Density-matrix bounds for HMgNH₂ as the Mg–N bond stretches, (6e, 7o)

The model geometry is planar C2v, with these bond lengths in Å: Mg–N 1.89; N–H1, N–H2 1.01; Mg–H3 1.72. Angles: N–Mg–H3 180°, H1–N–Mg 126°. From there Mg–N is set to r = 1.6, 1.89, 2.3, 2.7, 3.2 and 3.8 Å, the pieces moving rigidly. At each point H is the Coulomb Hamiltonian of 6 electrons in the 7 natural orbitals of a ¹A₁ CASSCF/def2-SVP solution, with 8 inner orbitals (5 a₁, 1 b₁, 2 b₂) kept full. This finite model is defined by its integrals in double precision, and its lower bounds say nothing about the continuum.

Orbitals at 1.89 Å (C2v labels; main atomic weights; outer means beyond the valence shells):
1 (a₁): σ(Mg–N); N 2p 55%, N 2s 25%
2 (b₁): N 2pπ
3 (a₁): σ(Mg–H3); H3 1s 70%, Mg 3s 16%
4 (a₁): σ*(Mg–N, Mg–H3); Mg 3s 57%, H3 1s 25%
5 (b₁): partly outer N p
6 (a₁): Mg 3p
7 (b₂): outer

E(r) is H's lowest singlet eigenvalue, in millihartree (mEh) from −255.683 hartree. The correlation energy will mean its depth below the restricted Hartree–Fock solution of H that is reached from Φ, the closed-shell determinant of these orbitals with most weight in that state. How do the lower bounds hold up along this path, and do MP2 or coupled cluster fall below them?

Energy bounds are rounded outwards (lower ones down, upper ones up), and MP2, CCSD and CCSD(T) energies towards E. The bounds' gaps, and the percentages that follow, come from the printed numbers.

⟨H⟩ is linear in the one- and two-electron density matrices (the moments), so its minimum under conditions that every state obeys is a lower bound, here certified in interval arithmetic. The minimizing moments are called the optimum. With annihilators a, occupations n = a†a and their total N, ⟨B†B⟩ ≥ 0 for any linear combination B of monomials aa (D), a†a† (Q) or a†a (G). For aaa (T1) or a†aa (T2), the three-electron terms cancel in ⟨B†B + BB†⟩ ≥ 0. The moments are spin-invariant, and obey the sum rules ⟨X(N − 6)⟩ = ⟨XS_z⟩ = 0 for X = 1 or a†a.

Full CI gives the trial state Ψ (¹A₁), which is numerically exact, so the gaps below are the lower bounds' own slack.
r | natural occupations | weight of Φ | correlation energy | E ≤
1.6 Å | 1.98 1.98 1.96 0.03 0.02 0.02 0.01 | 0.96 | 60.5 | −14.407
1.89 Å | 1.98 1.97 1.96 0.04 0.03 0.02 0.01 | 0.96 | 64.5 | −64.263
2.3 Å | 1.97 1.97 1.96 0.04 0.03 0.02 0.01 | 0.95 | 70.5 | −36.702
2.7 Å | 1.97 1.96 1.95 0.05 0.03 0.03 0.01 | 0.94 | 75.3 | 12.389
3.2 Å | 1.97 1.96 1.92 0.08 0.03 0.03 0.01 | 0.93 | 80.3 | 68.866
3.8 Å | 1.98 1.96 1.73 0.28 0.03 0.02 0.01 | 0.84 | 97.9 | 114.200

Lower bounds, with each gap as a share of the correlation energy:
r | DQ | DQG | DQG+T1 | DQG+T1+T2
1.6 Å | −111.3 (160%) | −15.570 (1.9%) | −14.804 (0.66%) | −14.496 (0.15%)
1.89 Å | −170.1 (164%) | −65.608 (2.1%) | −64.762 (0.77%) | −64.385 (0.19%)
2.3 Å | −158.5 (173%) | −38.455 (2.5%) | −37.392 (0.98%) | −36.882 (0.26%)
2.7 Å | −127.9 (186%) | 10.14 (3.0%) | 11.513 (1.2%) | 12.207 (0.24%)
3.2 Å | −137 (256%) | 65.65 (4.0%) | 67.779 (1.4%) | 68.739 (0.16%)
3.8 Å | −144 (264%) | 108.67 (5.6%) | 112.287 (2.0%) | 114.103 (0.099%)
mean seconds | 0.1 | 0.2 | 0.4 | 2.0

Next is the DQG optimum, uncertified. An eigenvalue is the least value of a condition's mean square over B with coefficients of norm 1 (– if above −10⁻⁵).
r | DQG gap | largest difference from Ψ's occupations | T1 eigenvalue | T2 eigenvalue | gap closed by T1
1.6 Å | 1.163 | 0.0019 | −0.0023 | −0.0035 | 66%
1.89 Å | 1.345 | 0.0026 | −0.0021 | −0.0029 | 63%
2.3 Å | 1.753 | 0.0041 | −0.0026 | −0.0039 | 61%
2.7 Å | 2.249 | 0.0072 | −0.0036 | −0.0059 | 61%
3.2 Å | 3.216 | 0.013 | −0.0053 | −0.0081 | 66%
3.8 Å | 5.53 | 0.13 | −0.0072 | −0.012 | 65%

At 1.89 Å, Ψ has the leading weights |2220000⟩ 0.958, |2202000⟩ 0.011, |2020200⟩ 0.0072 (digits are occupations of that point's natural orbitals, in order). The DQG optimum violates T1, for example on orbitals 1 [σ(Mg–N)], 2 [N 2pπ] and 5 [partly outer N p]. For B = a₅↑a₂↑a₁↑ (braces are anticommutators), {B†, B} = n₁↑n₂↑n₅↑ + (1−n₁↑)(1−n₂↑)(1−n₅↑) = 1 − n₁↑ − n₂↑ − n₅↑ + n₁↑n₂↑ + n₁↑n₅↑ + n₂↑n₅↑ has the rounded mean 0.0000 in Ψ, but −0.0011 in that optimum. Alone, this inequality gives E ≥ −65.495, closing 8.4% of the gap.

That optimum also violates T2, for example on orbitals 2 [N 2pπ], 4 [σ*(Mg–N, Mg–H3)] and 5 [partly outer N p]. For B = a†₄↓a₅↑a₂↑, {B†, B} = n₂↑(1−n₄↓)n₅↑ + (1−n₂↑)n₄↓(1−n₅↑) = n₄↓ − n₂↑n₄↓ + n₂↑n₅↑ − n₄↓n₅↑ has the mean 0.0006 in Ψ, but −0.0006 in that optimum. Alone, this inequality gives E ≥ −65.597, closing 0.8% of the gap.

At 3.8 Å, where the DQG gap is largest in mEh, Ψ has the leading weights |2220000⟩ 0.840, |2202000⟩ 0.128, |2020200⟩ 0.0088. The DQG optimum violates T1, for example on orbitals 1 [N 2pπ], 3 [σ(Mg–N)] and 6 [outer N p]. For B = a₆↑a₃↑a₁↑, {B†, B} = n₁↑n₃↑n₆↑ + (1−n₁↑)(1−n₃↑)(1−n₆↑) = 1 − n₁↑ − n₃↑ − n₆↑ + n₁↑n₃↑ + n₁↑n₆↑ + n₃↑n₆↑ has the rounded mean 0.000 in Ψ, but −0.005 in that optimum. Alone, this inequality gives E ≥ 109.67, closing 18% of the gap.

That optimum also violates T2, for example on orbitals 1 [N 2pπ], 5 [σ*(Mg–H3)] and 6 [outer N p]. For B = a†₅↑a₆↑a₁↑, {B†, B} = n₁↑(1−n₅↑)n₆↑ + (1−n₁↑)n₅↑(1−n₆↑) = n₅↑ − n₁↑n₅↑ + n₁↑n₆↑ − n₅↑n₆↑ has the rounded mean 0.000 in Ψ, but −0.002 in that optimum. Alone, this inequality gives E ≥ 108.72, closing 0.9% of the gap.

MP2, CCSD (iterated from the CISD amplitudes) and CCSD(T) are floating-point values for the same H, on the restricted Hartree–Fock solution that Φ relaxes to.
r | HOMO–LUMO gap (hartree) | MP2 | CCSD | CCSD(T)
1.6 Å | 0.79 | 0.2 | −14.272 | −14.329
1.89 Å | 0.74 | −48.5 | −64.094 | −64.160
2.3 Å | 0.65 | −19.6 | −36.43 | −36.540
2.7 Å | 0.57 | 30.3 | 12.81 | 12.60
3.2 Å | 0.47 | 88.2 | 69.49 | 69.13
3.8 Å | 0.30 | 146.0 | 115.46 | 114.205
All the values shown lie above the upper bounds, and so above E.

One point's lower bound and another's upper bound enclose E(3.8 Å) − E(1.89 Å), which the trial energies put at 178.463.
conditions | at least | at most | width over that
DQG | 108.67 − (−64.263) = 172.933 | 114.200 − (−65.608) = 179.808 | 3.9%
DQG+T1 | 112.287 − (−64.263) = 176.55 | 114.200 − (−64.762) = 178.962 | 1.4%
DQG+T1+T2 | 114.103 − (−64.263) = 178.366 | 114.200 − (−64.385) = 178.585 | 0.12%
DQG proves that 1.89 Å is the lowest of these points in this orbital space, whereas DQ cannot rule out 1.6 Å, 2.3 Å, 2.7 Å, 3.2 Å or 3.8 Å.